Rotational levels of ⁶⁴Zn⁷⁹Br up to J = 80

For the ²Σ⁺ state of ⁶⁴Zn⁷⁹Br, with electron spin ignored, let ρ = r/(2.308 Å) > 0 be the scaled bond length and z = 1 − 1/ρ. At rotational quantum number J, in cm⁻¹,

H_J = 0.0896(−d²/dρ² + J(J + 1)/ρ²) + V, V = 216100z² − 250000z³ − 211000z⁴ − 1798000z⁵ + 15000000z⁶.

The constant B = 0.0896 belongs to the reduced mass 35.319 u. V was fitted to CCSD(T)/def2-TZVPP energies from 2.12 to 2.67 Å (rms error 1 cm⁻¹ about its unrounded minimum) and made to keep a single well outside that range; the rounded numbers define H_J.

Bound the lowest eigenvalue E(J) for J ≤ 80, and the rotational constant B₀ = 0.0896⟨1/ρ²⟩ of the J = 0 state. All claims are about this model, not about experiment.

Bounds, including the coefficients of linear ones, the range of B₀'s percentage change and any figure marked "at least", are rounded outwards (lower ones down, upper ones up). Gaps and percentages come from the printed numbers.

By Sturm's theorem V ≥ 166770z² for all z < 1. The right side is Kratzer's potential, 166770/ρ² − 333540/ρ + 166770. Its 1/ρ² term joins the centrifugal one, leaving a Coulomb problem at any J. With g = 166770/0.0896 = 1861272.32 and n = ½ + √(g + (J + ½)²),

E(J) ≥ 166770·(1 − g/n²).

At J = 0, n = 1364.784637 and E ≥ 122.1; at J = 80, n = 1367.157445 and E ≥ 700.1. The curve 166000z², also under V and with its own g = 1852678.57, gives a lower bound β on the next level when n is raised by 1.

Trial functions ρ^p exp(−bρ) have rational moments. For J = 0 take p = 1551.9 and b = 1550, so that (3103.8 − k)⟨zᵏ⁺¹⟩ = (3.8 − 2k)⟨zᵏ⟩ + k⟨zᵏ⁻¹⟩ and ⟨z⟩ = 0.00122, ⟨z²⟩ = 0.000323000, ⟨z³⟩ = 7.686×10⁻⁷, ⟨z⁴⟩ = 3.12×10⁻⁷, ⟨z⁵⟩ = 5.69×10⁻¹⁰ and ⟨z⁶⟩ = 5.02×10⁻¹⁰. The kinetic energy is 0.0896·1550²/3102.8 = 69.3773 and ⟨V⟩ = 69.8003 − 0.1921 − 0.0658 − 0.0010 + 0.0075. The sum ε, rounded up below, is an upper bound, and with the variance σ² Temple's lower bound is ε − σ²/(β − ε).

J | Kratzer's bound | p | b | ε | σ² | β | Temple's bound
0 | 122.1 | 1551.9 | 1550 | 138.927 | 13.1 | 365.2 | 138.868
20 | 159.7 | 1552.15 | 1550 | 176.473 | 13.1 | 402.7 | 176.414
40 | 268.8 | 1549.9 | 1547 | 285.462 | 13.2 | 511.6 | 285.403
60 | 449.1 | 1548.2 | 1544 | 465.676 | 13.2 | 691.5 | 465.616
80 | 700.1 | 1546.05 | 1540 | 716.753 | 13.2 | 941.9 | 716.693

At J = 80 the gap between the bounds, relative to the rotational energy 577.8, is 2.9% with Kratzer's curve (200 ms) and 0.010% with Temple's (80 ms, given β). Mixing in the powers ρ^(p−2) to ρ^(p+2) gives [716.736379, 716.736400], or 3.6×10⁻⁶% (4 ms, given β, p and b), and with ρ^(p−4) to ρ^(p+4) the gap is 1.7×10⁻⁷% (6 ms). Those nine functions give 138.910311 ≤ E(0) ≤ 138.910312, 176.456767 ≤ E(20) ≤ 176.456768, 285.445815 ≤ E(40) ≤ 285.445816, 465.659434 ≤ E(60) ≤ 465.659435 and 716.736396 ≤ E(80) ≤ 716.736397.

H_J is linear in λ = J(J + 1), so E is a minimum of linear functions and concave in λ. It lies above the chord from λ = 0 to 6480, and below the line given by the J = 0 trial function, whose ⟨1/ρ²⟩ is 3100²/(3103.8·3102.8). For all 81 values of J at once,

138.91 + 0.0891706λ ≤ E(J) ≤ 138.927 + 0.0894096λ.

At J = 40 (λ = 1640) this reads 285.149784 ≤ E ≤ 285.558744. The chord loses 0.30 there, against 17 for Kratzer's curve.

B₀ is the slope at λ = 0, so it lies between the slopes of the chords on either side. The operator is just as well defined for the unphysical λ = ±¼. Thirteen functions give E ≥ 138.8879588621 at λ = −¼, E ≤ 138.9103118528 at 0 and E ≥ 138.9326648386 at ¼, so 0.089411943 ≤ B₀ ≤ 0.089411963. Zero-point motion thus changes the rotational constant of ⁶⁴Zn⁷⁹Br by −0.2099% to −0.2098%. Dunham's first-order estimate, with ω = 2√(0.0896·216100) and a₁ = −250000/216100 − 2, is B + 3B²(1 + a₁)/ω = 0.08941334, too high by at least 1.3×10⁻⁶.

Concavity also makes the rigid rotor E(0) + B₀λ an upper bound. Its certified excess, beside the usual centrifugal estimate (0.0896²/216100)λ², is:

J | excess | estimate
20 | [0.006559, 0.006570] | 0.00655330
40 | [0.100081, 0.100117] | 0.099919
60 | [0.498587, 0.498663] | 0.497649
80 | [1.56330, 1.56344] | 1.55995

At J = 80 the estimate is too low by at least 0.0033.

Gaps and ratios use the printed bounds unless stated. Intermediate decimals and uncertified values are each rounded from full precision.